Stretching zero-point energy of the difluoromethyl radical

Consider the 3 bonds of the difluoromethyl radical (SMILES F[CH]F), leaving out all other motion: 1 and 2 are C–F (1.329 Å, a = 2.16 Å⁻¹); 3 is C–H (1.088 Å, a = 1.98 Å⁻¹). With Δrᵢ a bond's extension and aᵢ its Morse parameter, let xᵢ = aᵢΔrᵢ ∈ ℝ, pᵢ = −i∂/∂xᵢ and yᵢ = 1 − exp(−xᵢ). Wilson's kinetic matrix and B3LYP/def2-TZVPP force constants, rounded and without couplings under 0.4%, give symmetric matrices g and f. In cm⁻¹, H = p·gp + y·fy, with

p·gp = 10.7(p₁² + p₂²) + 71.1p₃² − 4.8p₁p₂ − 4.9(p₁p₃ + p₂p₃),
y·fy = 35000(y₁² + y₂²) + 34300y₃² + 11000y₁y₂ + 2000(y₁y₃ + y₂y₃).

Bound its lowest eigenvalue E. All claims are about this model, not about experiment.

Bounds, including any figure marked "at least", are rounded outwards (lower ones down, upper ones up); within lower bounds, ε and d·η/2 are rounded up, and the bonds' energies down. The percentages below come from the printed numbers.

Uncoupled, each bond would be a Morse oscillator with energy √(gᵢᵢfᵢᵢ) − gᵢᵢ/4, in all 2·609.289 + 1543.868 = 2762.446. Since |2gᵢⱼpᵢpⱼ| ≤ ε(gᵢᵢpᵢ² + gⱼⱼpⱼ²) for ε = |gᵢⱼ|/√(gᵢᵢgⱼⱼ), and likewise for f, paying for the cross terms leaves the shares (0.686, 0.686, 0.822) of the gᵢᵢ and (0.813, 0.813, 0.942) of the fᵢᵢ. So E ≥ 2·455.18 + 1359.56 = 2269.92, and with one quantum in bond 1 the next level is at least 3169.27.

Completing a square with any vector field F(x) gives p·gp ≥ div F − F·g⁻¹F. Take F = N(y − η) for a matrix N with diagonal d, so that div F = Σdᵢ(1 − yᵢ), and put η = f⁻¹d/2. What remains is a quadratic form, and

E ≥ tr N − d·η/2 whenever f − Nᵀg⁻¹N ⪰ 0.

For N = diag(542.1, 542.1, 1484.4) that matrix has the pivots 5710, 5390, 0.139, and E ≥ 2568.6 − 19.14. The choice N = √(gf) makes the matrix vanish. Its trace is half the sum of the harmonic frequencies 1147.6, 1243.3, 3121.4, which before their rounding is at least 2756.15. It has d = (598.19, 598.19, 1559.77) and η = (0.00683, 0.00683, 0.0223), whose unrounded values give d·η/2 ≤ 21.51. A rounded version that passes the test exactly is N = [598.19, −23.46, −35.48; −23.46, 598.19, −35.48; −13.18, −13.18, 1559.77], which gives 2734.64.

From above, take the product of exp(−bᵢ(1 − mᵢ)xᵢ + bᵢyᵢ), with b = (57.19, 57.19, 21.96) and means ⟨y⟩ = m = (0.007, 0.007, 0.0224). Its energy is 1370.84 (kinetic) + 1371.18 (variances) + 21.81 (m·fm). Ritz's method multiplies it by polynomials in y. Each distance below is to the best opposite bound, 2734.75485 or 2734.75552, relative to the anharmonic correction 21.51.

method | bound | distance | time
N diagonal | ≥ 2549.46 | 861% | 20 ms
N full (9 entries) | ≥ 2734.64 | 0.54% | 3 ms
degree 0 (1 function) | ≤ 2763.9 | 135% | 20 ms
degree 2 (10 functions) | ≤ 2735.64 | 4.1% | 30 ms
degree 4 (35 functions) | ≤ 2734.788 | 0.15% | 20 ms
degree 6 (84 functions) | ≤ 2734.7566 | 0.0081% | 20 ms
degree 8 (165 functions) | ≤ 2734.75552 | 0.0031% | 30 ms

Temple's inequality, with the variance 0.2856 at degree 8 and the next level's bound 3169.27, gives E ≥ 2734.75485. That beats the full N. So 2734.75485 ≤ E ≤ 2734.75552 for the difluoromethyl radical, and the uncoupled value is too high by at least 27.

Forcing some entries of N to zero, and maximizing its trace again, shows what the 2 kinds of pair with the largest |NᵢⱼNⱼᵢ| are worth; the loss is the fall in the lower bound. Couplings are relative to the geometric mean of the diagonal, and the correlation of the y's is the Ritz state's.

pairs | bonds | in g | in f | correlation | loss
(1,2) | C–F, C–F | −0.224 | 0.157 | −0.192 | 45
(1,3) (2,3) | C–F, C–H | −0.089 | 0.029 | −0.051 | 100

For other masses, recalculate the full N, and the Ritz value at degree 8 with b and m adapted to the new g. A deuteron on bond 3 makes g₃₃ = 38.34 and 2324.26 ≤ E ≤ 2324.39.

Gaps and ratios use the printed bounds unless stated. Intermediate decimals and uncertified values are each rounded from full precision. The final lower bound is from Temple's inequality. The rounded N that is printed proves less.